An interlayer exciton

The carriers' planes are d = 5 apart, so v = 1/√(r² + 25). In excitonic units the relative motion in the continuum plane has H = −½∇² + V, with V = −v. Enclose E, the lowest level with angular momentum m = 3.

Bounds are rounded outwards (lower ones down, upper ones up), and coefficients so as to lower each tangent and raise the parabola. Gaps and percentages come from the printed numbers.

On radial functions, with measure r dr, H = −½(d²/dr² + (1/r)d/dr) + 4.5/r² + V. Near 0, v ≈ 0.2 − 0.004r², and far out v ≈ 1/r − 12.5/r³. Since V ≥ −1/r, the Coulomb level with no nodes, n = 7/2, gives E ≥ −1²/(2·3.5²) = −2/49. V is convex in 1/r, so it lies above its tangent at r = 14, −0.00761 − 0.8353/r. Hence E ≥ −0.00761 − 0.8353²/(2·3.5²) ≥ −0.03609. V is concave in r², so it lies below the parabola −0.0783 + 0.00007669r² that touches at r = 18. Its frequency is ω = √0.00015338, so E ≤ −0.0783 + 4ω ≤ −0.0287.

The positive function ψ = r³ (r + 2)^(0.5) exp(−0.264r) has
  Hψ/ψ = V − 0.034848 + 0.049/r + 1.007/(r + 2) + 0.125/(r + 2)².
Interval arithmetic shows that this exceeds −0.0353 everywhere, so by Barta's theorem E does too.
Some values, each from the unrounded v:
r | r·v | V | tangent | parabola | Hψ/ψ
0.5 | 0.0995 | −0.199 | −1.68 | −0.0783 | 0.287
2 | 0.371 | −0.186 | −0.425 | −0.0780 | 0.0635
4 | 0.625 | −0.156 | −0.216 | −0.0771 | −0.00747
8 | 0.848 | −0.106 | −0.112 | −0.0734 | −0.0328
10 | 0.894 | −0.0894 | −0.0911 | −0.0706 | −0.0346
20 | 0.970 | −0.0485 | −0.0494 | −0.0476 | −0.0349
30 | 0.986 | −0.0329 | −0.0355 | −0.00928 | −0.0345
40 | 0.992 | −0.0248 | −0.0285 | 0.0444 | −0.0344
80 | 0.998 | −0.0125 | −0.0181 | 0.413 | −0.0344

Temple's E ≥ ⟨H⟩ − variance/(ρ − ⟨H⟩) needs a floor ρ under all but one level of m = 3. The tangent at r = 22, with n = 9/2, gives −0.00218 − 0.9273²/(2·4.5²) ≥ −0.02342. That is used as ρ. The trial φ = r³ (1 + 0.28r)exp(−0.28r) has Hφ = r³ (0.3136 − 0.010976r)exp(−0.28r) + Vφ, so ⟨H⟩ ≈ 0.02613 − 0.06083 = −0.03470, the first term being kinetic, with variance 3.60e-7. Subtracting 3.60e-7/0.0113 gives E ≥ −0.03474.

Lehmann's and Ritz's bounds from r³ (1 + αr)exp(−αr), with a geometric sequence of α chosen afresh in each row. The moments (uncertified) are Ritz's, and the variance is that of the mixture with the highest Temple bound. Gaps are relative to the binding at the best upper bound.
functions | first α | ratio | ⟨r⟩ | ⟨v⟩ | variance | lower | upper | gap/binding | seconds, given the α
1 | 0.28 | – | 17.2 | 0.0608 | 3.6e-7 | −0.034731 | −0.034699 | 9.2e-4 | 0.006
2 | 0.24 | 1.2 | 16.9 | 0.0617 | 1.9e-7 | −0.034726 | −0.034709 | 4.9e-4 | 0.007
3 | 0.28 | 1.5 | 17.0 | 0.0617 | 1.5e-8 | −0.0347109 | −0.0347098 | 3.2e-5 | 0.008
5 | 0.2 | 1.3 | 17.0 | 0.0617 | 6.1e-9 | −0.03471037 | −0.03470994 | 1.2e-5 | 0.01
8 | 0.2 | 1.2 | 16.9 | 0.0617 | 3.8e-11 | −0.0347100344 | −0.0347100312 | 9.2e-8 | 0.1

So −0.0347100344 ≤ E ≤ −0.0347100312. Half of the variance comes from r < 9.5 with one function, and from r < 7.0 with 8. Relative to the binding energy, the earlier lower bounds fall short of the best upper one by 18% (Coulomb), 4.0% (tangent) and 1.7% (Barta).

Varying d:
d | tangent | parabola | lower | upper
1.75 | −0.04005 | −0.0308 | −0.039618 | −0.039617
3.5 | −0.03813 | −0.0298 | −0.037075 | −0.037073
5 | −0.03609 | −0.0287 | −0.034711 | −0.034710
7 | −0.03334 | −0.0271 | −0.031777 | −0.031776
14 | −0.02575 | −0.02209 | −0.024275 | −0.024274